Cutting a C₂₂H₁₄ hydrocarbon with four hexagons and one heptagon into fragments: lower bounds in the Hubbard model

The molecule is C₂₂H₁₄, with the SMILES C1=CC=C2C(=CC3=C4C(=CC5=CC=CC=C53)C=CC=C24)C=C1. Its 22 carbons, numbered in that order, have one π orbital each, and the 26 bonds are 1–2–…–16, 17–18–19–20, 21–22, 1–22, 4–20, 5–21, 7–16, 8–20, 9–17 and 11–16. The Hamiltonian is H = −t Σ hᵢⱼ + U Σ nᵢ↑nᵢ↓, where hᵢⱼ = Σσ (c†ᵢσ cⱼσ + h.c.) hops along a bond. Here t = 1 and U = 8, so energies are in units of t.

We bound E₀, the lowest energy of this finite lattice model with 22 π electrons, using interacting pieces of at most seven atoms.

Bounds are rounded outwards (lower ones down, upper ones up). Gaps and percentages come from the printed numbers.

From above, the best determinant found, with Sᶻ = 1, gives −6.129 and a matrix-product state of bond dimension 300 gives E₀ ≤ −8.047, with a hopping energy of −15.3. For a lower bound, put xᵢ = nᵢ − 1 and qᵢ = xᵢ²/2. Since Σxᵢ = 0, the on-site terms equal 8Σqᵢ, and any multiple μΣxᵢ can be subtracted. If H is cut into pieces, E₀ is at least the sum of their lowest eigenvalues, each taken over all electron numbers N and spins S (Anderson's bound).

Start with the hexagons and heptagons. Each term is shared equally among those of the five pieces that contain it. Here μ = 0. Like pieces share a row.

piece | how many | N, S | energy ≥
−(h₁₂ + h₁,₂₂ + h₂₃ + h₃₄ + h₅,₂₁ + h₂₁,₂₂) − (1/2)h₄₅ + 8(q₁ + q₂ + q₃ + q₂₁ + q₂₂) + 4(q₄ + q₅) | 1 | 7, 1/2 | −2.345
−(1/2)(h₄₅ + h₇₈ + h₈,₂₀) − (h₄,₂₀ + h₅₆ + h₆₇) + 4(q₄ + q₅ + q₇ + q₂₀) + 8q₆ + (8/3)q₈ | 2 | 6, 0 | −2.167
−(1/2)(h₈₉ + h₈,₂₀) − (h₉,₁₇ + h₁₇,₁₈ + h₁₈,₁₉ + h₁₉,₂₀) + (8/3)q₈ + 4(q₉ + q₂₀) + 8(q₁₇ + q₁₈ + q₁₉) | 1 | 6, 0 | −1.983
−(h₁₁,₁₂ + h₁₂,₁₃ + h₁₃,₁₄ + h₁₄,₁₅ + h₁₅,₁₆) − (1/2)h₁₁,₁₆ + 4(q₁₁ + q₁₆) + 8(q₁₂ + q₁₃ + q₁₄ + q₁₅) | 1 | 6, 0 | −2.133

So E₀ ≥ −2.345 − 2×2.167 − 1.983 − 2.133 = −10.795. The pieces' ground states disagree: ⟨h₇₈⟩ is 0.50 in {7, 8, 9, 10, 11, 16} but 0.87 in {4, 5, 6, 7, 8, 20} (the trial state has 0.58), and ⟨q₄⟩ is 0.046 in {1, 2, 3, 4, 5, 21, 22} but 0.082 in {4, 5, 6, 7, 8, 20} (the trial state has 0.048). Moving a little of a term to the piece where it contributes the higher energy raises the sum.

The next table tunes the shares, then adds a free-electron piece that spans the whole graph (its minimum is −Σ|one-electron levels|), and then lets overlapping pieces trade terms Sᵢ·Sⱼ, xᵢxⱼ and longer hops that cancel in the sum. Each entry has its own tuned μ.

pieces | how many | atoms in each | equal | tuned | free piece | trades | gap/hopping energy | seconds
bonds | 26 | 2 | −24.32 | −24.12 | −21.33 | −21.33 | 87% | 10
stars (an atom and its neighbours) | 22 | 3–4 | −13.49 | −10.57 | −10.57 | −10.43 | 16% | 19
connected triples | 38 | 3 | −14.99 | −12.61 | −12.61 | −12.57 | 30% | 25
hexagons and heptagons | 5 | 6–7 | −10.80 | −10.66 | −10.66 | −10.62 | 17% | 61
connected sets of four | 65 | 4 | −14.50 | −10.12 | −10.12 | −9.77 | 11% | 380
bonds with all their neighbours | 26 | 4–6 | −12.75 | −9.58 | −9.58 | −9.29 | 8.1% | 91

For the bonds with all their neighbours, the three steps remove 67%, 0% and 6% of the equal shares' gap. The stars end above the hexagons and heptagons, although the latter have up to seven atoms.

Here is a whole certificate on the hexagons and heptagons, with the shares from the column “tuned” rounded. Here μ = 0. A piece's slack is its mean in the trial state less its bound.

piece | copies | N, S | energy ≥ | slack
−(h₁₂ + h₁,₂₂ + h₂₃ + h₃₄ + h₅,₂₁ + h₂₁,₂₂) − 0.6h₄₅ + 8(q₁ + q₂ + q₃ + q₂₁ + q₂₂) + 3.1q₄ + 4.3q₅ | 1 | 7, 1/2 | −2.404 | 0.347
−0.4h₄₅ − (h₄,₂₀ + h₅₆ + h₆₇) − 0.3h₇₈ − 0.6h₈,₂₀ + 4.9q₄ + 3.7q₅ + 8q₆ + 2.3q₇ + 1.7q₈ + 5.6q₂₀ | 1 | 6, 0 | −2.015 | 0.777
−0.7h₇₈ − (h₇,₁₆ + h₉,₁₀ + h₁₀,₁₁) − 0.5(h₈₉ + h₁₁,₁₆) + 5.7q₇ + 3.8(q₈ + q₉) + 8q₁₀ + 3.9q₁₁ + 4.9q₁₆ | 1 | 6, 0 | −2.051 | 0.739
−0.5h₈₉ − 0.4h₈,₂₀ − (h₉,₁₇ + h₁₇,₁₈ + h₁₈,₁₉ + h₁₉,₂₀) + 2.5q₈ + 4.2q₉ + 8(q₁₇ + q₁₈ + q₁₉) + 2.4q₂₀ | 1 | 6, 0 | −2.013 | 0.392
−(h₁₁,₁₂ + h₁₂,₁₃ + h₁₃,₁₄ + h₁₄,₁₅ + h₁₅,₁₆) − 0.5h₁₁,₁₆ + 4.1q₁₁ + 8(q₁₂ + q₁₃ + q₁₄ + q₁₅) + 3.1q₁₆ | 1 | 6, 0 | −2.178 | 0.359

So E₀ ≥ −2.404 − 2.015 − 2.051 − 2.013 − 2.178 = −10.661. The slacks add up to 2.614, which is this certificate's gap, and 30% of that lies in the piece on {4, 5, 6, 7, 8, 20}. The best entry in the table of all the cuts gives −9.29 ≤ E₀ ≤ −8.047.